21 free fermions in a polyomino of 16 squares

· · · A · ·
· B C D E F
· G H I J K
L M N O P ·

A to P are unit squares. Spinless fermions fill the lowest 21 levels λₙ of the continuum −∇² in their union, which has hard walls. Bound each level and the total energy. Which level is sin πx sin πy?

Bounds are rounded outwards (lower ones down, upper ones up). Gaps and percentages come from the printed bounds.

With area 16, the Li–Yau bound on the sum is 2π×21²/16 ≥ 173.1. Cutting the region into rectangles, and freeing each side that isn't entirely wall, lowers every level. A rectangle's levels are π² times the sum of (half-waves/length)² along x and y:

piece | size | hard on | levels/π²
A | 1×1 | left, right, top | 1 + (1/2)² = 5/4; too high: 1 + (3/2)² = 13/4
BCDEGHIJMNOP | 4×3 | bottom | 0 + (1/6)² = 1/36; (1/4)² + (1/6)² = 13/144; 0 + (1/2)² = 1/4; (1/2)² + (1/6)² = 5/18; (1/4)² + (1/2)² = 5/16; (1/2)² + (1/2)² = 1/2; (3/4)² + (1/6)² = 85/144; 0 + (5/6)² = 25/36; (1/4)² + (5/6)² = 109/144; (3/4)² + (1/2)² = 13/16; (1/2)² + (5/6)² = 17/18; 1 + (1/6)² = 37/36; 1 + (1/2)² = 5/4; (3/4)² + (5/6)² = 181/144; 0 + (7/6)² = 49/36; (1/4)² + (7/6)² = 205/144; (5/4)² + (1/6)² = 229/144; too high: (1/2)² + (7/6)² = 29/18
FK | 1×2 | right, bottom, top | (1/2)² + (1/2)² = 1/2; (1/2)² + 1 = 5/4; too high: (1/2)² + (3/2)² = 5/2
L | 1×1 | left, bottom, top | (1/2)² + 1 = 5/4; too high: (3/2)² + 1 = 13/4

Hard partitions raise every level:

piece | size | levels/π²
A, L | 1×1 | 1 + 1 = 2; too high: 1 + 2² = 5
BCDEGHIJMNOP | 4×3 | (1/4)² + (1/3)² = 25/144; (1/2)² + (1/3)² = 13/36; (1/4)² + (2/3)² = 73/144; (3/4)² + (1/3)² = 97/144; (1/2)² + (2/3)² = 25/36; (3/4)² + (2/3)² = 145/144; (1/4)² + 1 = 17/16; 1 + (1/3)² = 10/9; (1/2)² + 1 = 5/4; 1 + (2/3)² = 13/9; (3/4)² + 1 = 25/16; (5/4)² + (1/3)² = 241/144; (1/4)² + (4/3)² = 265/144; 1 + 1 = 2; (5/4)² + (2/3)² = 289/144; (1/2)² + (4/3)² = 73/36; (3/4)² + (4/3)² = 337/144; too high: (3/2)² + (1/3)² = 85/36
FK | 1×2 | 1 + (1/2)² = 5/4; 1 + 1 = 2; too high: 1 + (3/2)² = 13/4

Crouzeix–Raviart levels μₙ on triangles of diameter at most h give 1/λₙ ≤ 1/μₙ + (0.1893h)² (Liu). This proves λ₂₃ ≥ 22.8, which lets the Lehmann–Goerisch method turn 22 piecewise polynomial Ritz functions into lower bounds. Level by level, there are four lower bounds and two upper ones:

n | ≥ cut | ≥ enclosing 6×4 box | ≥ Liu | ≥ Lehmann | ≤ Ritz | ≤ partitioned
1 | 0.27 | 0.89 | 1.54 | 1.5482 | 1.5483 | 1.72
2 | 0.89 | 1.71 | 2.99 | 3.0116 | 3.0117 | 3.57
3 | 2.46 | 2.74 | 4.63 | 4.6683 | 4.6684 | 5.01
4 | 2.74 | 3.08 | 4.93 | 4.9703 | 4.9704 | 6.65
5 | 3.08 | 3.56 | 6.45 | 6.5103 | 6.5104 | 6.86
6 | 4.93 | 4.93 | 7.27 | 7.3365 | 7.3366 | 9.94
7 | 4.93 | 5.00 | 9.33 | 9.4505 | 9.4506 | 10.49
8 | 5.82 | 5.82 | 9.41 | 9.5267 | 9.5269 | 10.97
9 | 6.85 | 6.64 | 10.41 | 10.5522 | 10.5523 | 12.34
10 | 7.47 | 6.85 | 11.36 | 11.4793 | 11.4794 | 12.34
11 | 8.01 | 7.47 | 11.82 | 11.9609 | 11.9611 | 14.26
12 | 9.32 | 8.01 | 13.24 | 13.4410 | 13.4412 | 15.43
13 | 10.14 | 9.32 | 14.31 | 14.5093 | 14.5095 | 16.52
14 | 12.33 | 9.93 | 14.65 | 14.8788 | 14.8790 | 18.17
15 | 12.33 | 10.14 | 15.74 | 15.9599 | 15.9602 | 19.74
16 | 12.33 | 10.48 | 16.16 | 16.4359 | 16.4361 | 19.74
17 | 12.33 | 10.96 | 18.10 | 18.3642 | 18.3652 | 19.74
18 | 12.40 | 12.33 | 18.69 | 19.0302 | 19.0311 | 19.74
19 | 13.43 | 12.33 | 19.35 | 19.7391 | 19.7393 | 19.81
20 | 14.05 | 12.40 | 19.42 | 19.7529 | 19.7549 | 20.02
21 | 15.69 | 14.05 | 20.91 | 21.2834 | 21.2912 | 23.10

Below, bracketing sums the cut and partitioned columns, and the finer Liu row and the last row sum theirs. The other rows are separate runs. Rows with a polynomial degree use Lehmann–Goerisch and Ritz, on meshes that are plain or graded towards the re-entrant corners. Liu's totals are compared with the last upper bound.

method | size | total ≥ | total ≤ | gap/upper | time
bracketing | 4 and 4 pieces | 171 | 287 | 40% | –
Liu, h = 0.50 | 364 edges | 208.5 | – | 18% | 60 ms
Liu, h = 0.13 | 6064 edges | 250.7 | – | 1.5% | 0.9 s
degree 2 | 109 functions | no bound, as Ritz value 22 is 25.52 | 274.8 | – | 7 ms
degree 3 | 259 functions | 242 | 256 | 5.5% | 20 ms
degree 3, graded | 667 functions | 248.1 | 255.3 | 2.8% | 50 ms
degree 5, graded | 3071 functions | 254.409 | 254.424 | 0.0059% | 0.3 s

The function sin πx sin πy vanishes on every grid line, so 2π² = 19.739… is an exact level. Only the enclosure of λ₁₉ contains it, so it is that level, and simple. It has 16 nodal domains, where Courant's theorem allows 19.